A particle in a polyiamond of 28 triangles

·· ·· ·· ▲A ▼B ▲C ▼D ▲E ·· ··
·· ·· ▲F ▼G ▲H ▼I ▲J ▼K ▲L ··
▼M ▲N ▼O ▲P ▼Q ▲R ▼S ▲T ▼U ▲V
·· ▼W ▲X ▼Y ▲Z ▼a ·· ▼b ·· ··

These equilateral triangles of side 1 are joined along their common edges. Bound the lowest eigenvalue λ₁ of the continuum −∇² with hard walls. Then enclose the next levels.

Bounds are rounded outwards (lower ones down, upper ones up), and the tabulated levels μ are rounded down. Gaps and ratios come from the printed bounds.

The area is 7√3, so Faber–Krahn gives λ₁ ≥ 1.498. Along the three lattice directions, chord lengths ℓ are at most (5, 4, 4) in S; (4, 4, 4) in I and J; (5, 4, 3) in O, P, Q and R. Each chord costs at least π²/ℓ², |∇ψ|² is 2/3 of the three squared derivatives' sum, and no triangle, listed or not, has a smaller Σ1/ℓ² than the first, so λ₁ ≥ (2π²/3)(1/25 + 1/16 + 1/16) ≥ 1.085.

Crouzeix–Raviart functions are linear on each triangle and match only at edge midpoints. Their lowest level μ obeys μu = 16u − 4s, where s sums u over the other edges of an edge's two triangles. By Collatz–Wielandt, the largest s/u for any positive u on the 34 inner edges bounds μ from below:

edge | u | s | s/u ≤
AB | 21 | 39 + 35 = 74 | 3.524
AG | 39 | 21 + 43 + 74 = 138 | 3.539
BC | 35 | 21 + 35 + 69 = 125 | 3.572
CD | 35 | 35 + 69 + 20 = 124 | 3.543
CI | 69 | 35 + 35 + 90 + 87 = 247 | 3.580
DE | 20 | 35 + 35 = 70 | 3.500
EK | 35 | 20 + 68 + 37 = 125 | 3.572
FG | 43 | 39 + 40 + 74 = 153 | 3.559
FO | 40 | 43 + 38 + 61 = 142 | 3.550
GH | 74 | 39 + 43 + 90 + 93 = 265 | 3.582
HI | 90 | 69 + 74 + 93 + 87 = 323 | 3.589
HQ | 93 | 74 + 90 + 83 + 87 = 334 | 3.592
IJ | 87 | 69 + 90 + 68 + 84 = 311 | 3.575
JK | 68 | 35 + 87 + 84 + 37 = 243 | 3.574
JS | 84 | 87 + 68 + 81 + 65 = 301 | 3.584
KL | 37 | 35 + 68 + 27 = 130 | 3.514
LU | 27 | 37 + 39 + 19 = 95 | 3.519
MN | 16 | 38 + 19 = 57 | 3.563
NO | 38 | 40 + 16 + 19 + 61 = 136 | 3.579
NW | 19 | 16 + 38 + 14 = 68 | 3.579
OP | 61 | 40 + 38 + 83 + 57 = 218 | 3.574
PQ | 83 | 93 + 61 + 57 + 87 = 298 | 3.591
PY | 57 | 61 + 83 + 29 + 31 = 204 | 3.579
QR | 87 | 93 + 83 + 81 + 54 = 311 | 3.575
RS | 81 | 84 + 87 + 54 + 65 = 290 | 3.581
Ra | 54 | 87 + 81 + 24 = 192 | 3.556
ST | 65 | 84 + 81 + 39 + 29 = 233 | 3.585
TU | 39 | 27 + 65 + 29 + 19 = 140 | 3.590
Tb | 29 | 65 + 39 = 104 | 3.587
UV | 19 | 27 + 39 = 66 | 3.474
WX | 14 | 19 + 29 = 48 | 3.429
XY | 29 | 57 + 14 + 31 = 102 | 3.518
YZ | 31 | 57 + 29 + 24 = 110 | 3.549
Za | 24 | 54 + 31 = 85 | 3.542

So μ ≥ 16 − 4×334/93 = 152/93, from HQ. Liu's bound 1/λ₁ ≤ 1/μ + (0.1893h)² allows for what such functions miss on triangles of side h. With h = 1 it gives λ₁ ≥ 1.543. From above, take a continuous piecewise linear ψ with these values on the lattice with h = 1/2, where dots lie on the wall:

                 ·   ·   ·   ·   ·
               ·   6   8   8   5   ·
             ·   9  14  15  12   7   ·
           ·   9  16  19  18  13   7   ·
 ·   ·   ·   9  16  20  20  16  10   5   ·
   ·   2   7  13  17  17  13   9   5   2   ·
     ·   4   9  12  13   9   ·   3   ·   ·   ·
       ·   3   6   7   5   ·   ·   ·
         ·   ·   ·   ·   ·       ·

With Σψ² = 5340 and Σψψ′ = 14143 over neighbouring pairs, λ₁ ≤ 32(16020 − 14143)/(16020 + 14143) ≤ 1.992. On finer meshes, the same two methods give:

h | edges | μ | lower | upper | gap/upper | time
1/2 | 152 | 1.805 | 1.776 | 1.980 | 10% | 8 ms
1/4 | 640 | 1.846 | 1.838 | 1.909 | 3.7% | 20 ms
1/8 | 2624 | 1.862 | 1.860 | 1.886 | 1.4% | 40 ms
1/16 | 10624 | 1.8684 | 1.8679 | 1.8776 | 0.52% | 0.7 s (also bounding λ₂ to λ₉)

The finest mesh also proves λ₂ ≥ ρ = 3.68. For a normalized trial state u of energy Λ < ρ and a field σ with div σ = −Λu, let η² = ∫|σ − ∇u|². Lehmann–Goerisch gives 1/λ₁ ≤ 1/Λ + ρη²/(Λ²(ρ − Λ)).

degree | triangles | η² | lower | upper Λ | gap/upper | time
2 | 112 | 0.0166 | 1.851 | 1.885 | 1.8% | 10 ms
4 | 112 | 0.0042 | 1.8668 | 1.8754 | 0.46% | 20 ms
2 | 180, graded | 0.0025 | 1.8699 | 1.8750 | 0.27% | 10 ms
4 | 248, graded | 2.0×10⁻⁵ | 1.872731 | 1.8727723 | 0.0022% | 30 ms

With λ₆ ≥ 9.68 and five trial states of degree 4, the matrix form of the same bound gives:

level | Liu, h = 1/16 | lower | upper | upper over λ₁'s
2 | 3.683 | 3.68919 | 3.68924 | 1.97
3 | 5.216 | 5.23262 | 5.23287 | 2.79
4 | 6.610 | 6.62694 | 6.62716 | 3.54
5 | 7.734 | 7.75177 | 7.75195 | 4.14